A one-dimensional cluster A₃B₂ with contact forces

The real line holds three bosons A of mass 1 and two bosons B of mass 9. H = Σpᵢ²/2mᵢ + Σgᵢⱼδ(xᵢ − xⱼ) over ten pairs (ħ = 1), where g(AA) = 2, g(AB) = −3 and g(BB) = −2. Is A₃B₂ stable, and where is the bottom E of its spectrum?

Decimal bounds, including those on the margin of stability, are rounded outwards (lower ones down, upper ones up). Percentages come from the printed bounds.

A pair of reduced mass μ has the cusp exp(−κ|x|), with κ = −μg: κ(AA) = −2 × 1/2 = −1, κ(AB) = 3 × 9/10 = 27/10 and κ(BB) = 2 × 9/2 = 9. So AB is bound at −½ × 27/10 × 3 = −81/20 and B₂ is bound at −½ × 9 × 2 = −9.

Hall–Post: the internal kinetic energy is the sum of the pairs' relative ones with weights (mᵢ + mⱼ)/21, and each weight divides that pair's energy. Dropping the AA repulsion leaves E ≥ −6 × (81/20)/(10/21) − 9/(6/7) = −6153/100 = −61.5300.

Barta: E is at least the least Hψ/ψ of any positive ψ. The product ψ of the ten cusps cancels every δ, and decays in each gap at the rate a = Σκ of the pairs spanning it. With vᵢ = −∂ᵢ ln ψ/mᵢ, the six orderings up to reflection have
ordering | a | v | Hψ/ψ = −Σ½mv² | probability
AAABB | 17/5, 44/5, 81/5, 171/10 | −17/5, −27/5, −37/5, −1/10, 19/10 | −289/50 − 729/50 − 1369/50 − 9/200 − 3249/200 = −6403/100 | 0.1028
AABAB | 17/5, 44/5, 151/10, 171/10 | −17/5, −27/5, −7/10, −2, 19/10 | −289/50 − 729/50 − 441/200 − 2 − 3249/200 = −4081/100 | 0.1103
AABBA | 17/5, 44/5, 151/10, 17/5 | −17/5, −27/5, −7/10, 13/10, 17/5 | −289/50 − 729/50 − 441/200 − 1521/200 − 289/50 = −719/20 | 0.5546
ABAAB | 17/5, 151/10, 151/10, 171/10 | −17/5, −13/10, 0, −2, 19/10 | −289/50 − 1521/200 − 2 − 3249/200 = −3163/100 | 0.0643
ABABA | 17/5, 151/10, 151/10, 17/5 | −17/5, −13/10, 0, 13/10, 17/5 | −289/50 − 1521/200 − 1521/200 − 289/50 = −2677/100 | 0.1616
BAAAB | 171/10, 151/10, 151/10, 171/10 | −19/10, 2, 0, −2, 19/10 | −3249/200 − 2 − 2 − 3249/200 = −3649/100 | 0.0064
The least value, in AAABB, proves E ≥ −6403/100 = −64.0300. The probabilities go as 1/Πa, halved for ABABA and BAAAB with no separate mirror image, and averaging with their unrounded values gives E ≤ −37.6145.

The v need not be a gradient. Squaring ∂ᵢ + mᵢvᵢ proves E ≥ −max Σ½mv² whenever the separation speeds of two neighbours, before and after their exchange, add up to at least −2g: −4 for AA, 6 for AB and 4 for BB. The optimum rounds to this, with v reversed and negated in mirror images.
ordering | v | Σ½mv²
AAABB | −1.86, −3.86, −5.86, −0.36, 1.64 | 39.0358
AABAB | −2.75, −4.75, −1.1, −0.6, 2.01 | 38.86795
AABBA | −3.24, −5.24, −0.78, 1.22, 4.61 | 39.03925
ABAAB | −3.65, −1.62, 0.73, −1.27, 2.08 | 39.01275
ABABA | −4.19, −1.54, 0, 1.54, 4.19 | 38.9005
BAAAB | −1.97, 2, 0, −2, 1.97 | 38.9281
In AABBA, for instance, AA has 2 × (−2) = −4, AB has 4.46 + 1.54 = 6 with ABABA, BB has 2 × 2 = 4 and BA has 3.39 + 2.61 = 6 with AABAB. Hence E ≥ −39.03925.

For an upper bound, let the rate in a gap depend freely on the two groups that it separates: a = 3.7 for A–A₂B₂, 17 for B–A₃B, 8.6 for A₂–AB₂, 16 for AB–A₂B and 14.5 for B₂–A₃.
ordering | probability | v | Σ½mv² | contacts Σga
AAABB | 0.1294 | −3.7, −4.9, −5.9, −5/18, 17/9 | 52.66 | 7.4 + 17.2 − 43.5 − 34 = −52.9
AABAB | 0.1172 | −3.7, −4.9, −37/45, −1, 17/9 | 38.45 | 7.4 − 25.8 − 48 − 51 = −117.4
AABBA | 0.5387 | −3.7, −4.9, −37/45, 41/30, 3.7 | 37.14 | 7.4 − 25.8 − 32 − 11.1 = −61.5
ABAAB | 0.0630 | −3.7, −41/30, 0, −1, 17/9 | 31.81 | −11.1 − 48 + 32 − 51 = −78.1
ABABA | 0.1448 | −3.7, −41/30, 0, 41/30, 3.7 | 30.50 | −11.1 − 48 − 48 − 11.1 = −118.2
BAAAB | 0.0069 | −17/9, 1, 0, −1, 17/9 | 33.11 | −51 + 32 + 32 − 51 = −38
The unrounded entries give E ≤ −38.0584, and sums of 3, 8 and 24 such functions, with identical particles told apart and then symmetrized, give −38.1941, −38.3448 and −38.4054 (4.9 s).

Against E ≤ −38.4054, relative gaps are 60% for Hall–Post, 67% for Barta and 1.5% for the unrounded v, whose bound is −38.9982 (10 ms). Dropping the AA repulsion lowers that to −51.133. Uncertified, the optimum's multipliers (and the trial state) give probability 0.503 (0.521) to AABBA, 0.193 (0.152) to AAABB and 0.118 (0.137) to ABABA, the trial state's three likeliest orderings, while ⟨δ⟩ is 1.51 (1.67) for AA, 3.65 (3.63) for AB and 10.67 (10.76) for BB.

The same bound on the fragments gives thresholds of at least −32.5858 for A + A₂B₂, at least −22.8471 for A₂ + AB₂, at least −10.2253 for AB + A₂B, −9 for B₂ + A₃ and at least −7.3292 for B + A₃B. So A₃B₂ is stable, by at least 5.8196, or about 15% of |E|.